A spin-4 Bose gas with collision energies 0, 5, 2, 4, 4: bounds for all particle numbers

N bosons of spin f = 4 share one spatial mode, so each has 9 states. With n_F the number of pairs of total spin F = 0, 2, 4, 6, 8,
H = 5 n₂ + 2 n₄ + 4 n₆ + 4 n₈.
Bound the ground-state energy E_N for every N, and the energy per pair e = lim 2E_N/N².

Bounds are rounded outwards (lower ones down, upper ones up).

The energy per pair is linear in the fractions x_F of pairs with each F, and any condensate bounds it from above. In one Zeeman state the x_F are squared Clebsch–Gordan coefficients, and the energies are about 4 for |4⟩, 4 for |3⟩, 3.371 for |2⟩, 3.857 for |1⟩ and 3.376 for |0⟩. The lowest has x = (0, 0, 45/143, 14/55, 28/65). Among all superpositions of two Zeeman states, the following have the two lowest interior minima. The state √p |3⟩ + √(1 − p) |−3⟩ has 4 p² + 4 (1 − p)² + (5831/1287) p(1 − p), which is 16127/5148 ≤ 3.133 at p = 1/2. The state √p |2⟩ + √(1 − p) |−2⟩ has at most (482/143) p² + (482/143) (1 − p)² + 5.8311 p(1 − p), which is at most 3.144 at p = 1/2. Varying all 9 amplitudes gives e ≤ 3.099, with x ≈ (0.11111, 0, 0.22844, 0.40404, 0.25641).

For k = 1, …, 8, the rank-k multipole's square, N + 2 Σ R_k(F) n_F with the 6j symbol R_k(F) = 9{4 4 F; 4 4 k}, isn't negative. So G_k = Σ R_k(F) x_F ≥ −1/(N − 1), which tends to 0. Minimizing over the x_F under such conditions bounds e from below. Start from e ≥ 0 at x₀ = 1, and each time impose the violated one that gains most.
1. G₅ = (−572 x₀ + 247 x₂ − 166 x₄ + 241 x₆ + 16 x₈)/572 is −1 there. Imposing G₅ ≥ 0 gives e ≥ 2.814, at x₀ = 241/813 and x₆ = 572/813. In its place, G₁ (which was −1.0) would give 2.222, G₇ (which was −1.0) would give 1.437 and G₃ (which was −1.0) would give 1.356.
2. G₁ = (−20 x₀ − 17 x₂ − 10 x₄ + x₆ + 16 x₈)/20 is −0.261 there. Imposing G₁ ≥ 0 gives e ≥ 3.092, at x₀ = 32/141, x₆ = 368/705 and x₈ = 59/235. In its place, G₂ (which was −0.065) would give 2.871, G₃ (which was −0.41) would give 2.815 and G₇ (which was −0.26) would give 2.815.
3. G₃ = (−770 x₀ − 167 x₂ + 365 x₄ − 119 x₆ + 196 x₈)/770 is −0.244 there. Imposing G₃ ≥ 0 gives e ≥ 3.098, at x₀ = 1/9, x₄ = 98/429, x₆ = 40/99 and x₈ = 10/39. In its place, G₇ (which was −0.20) would give 3.098.
All 8 now hold. As Σ x_F = 1,
5 x₂ + 2 x₄ + 4 x₆ + 4 x₈ = 3988/1287 + (164/81) G₅ + (1348/1287) G₁ + (28/1053) G₃ + (25/13) x₂,
so for every N, (3988/1287) N(N − 1) − (3988/1287) N ≤ 2E_N ≤ 3.099 N(N − 1).

Before rounding, the two sides agree within 10⁻⁵, so no condensate beats the best one found by more than that, while the mean over all pair states is 163/45. Unrounded, the best condensate has G₁ ≈ 0, G₂ ≈ 0, G₃ ≈ 0, G₄ ≈ 0.23, G₅ ≈ 0, G₆ ≈ 0.28, G₇ ≈ 0, G₈ ≈ 0.14.

At finite N, the bounds on E_N are:
N | ≥ (same certificate) | ≥ (linear program at this N) | ≤ (diagonalization) | ≤ (condensate)
6 | 37.1 | 37.1 | 38.4 | 46.5
8 | 74.3 | 74.3 | 76.5 | 86.8
9 | 97.6 | 97.6 | 100.7 | 111.6
12 | 185.9 | 185.9 | 190.1 | 204.6
16 | 347.0 | 347.0 | 353.1 | 371.9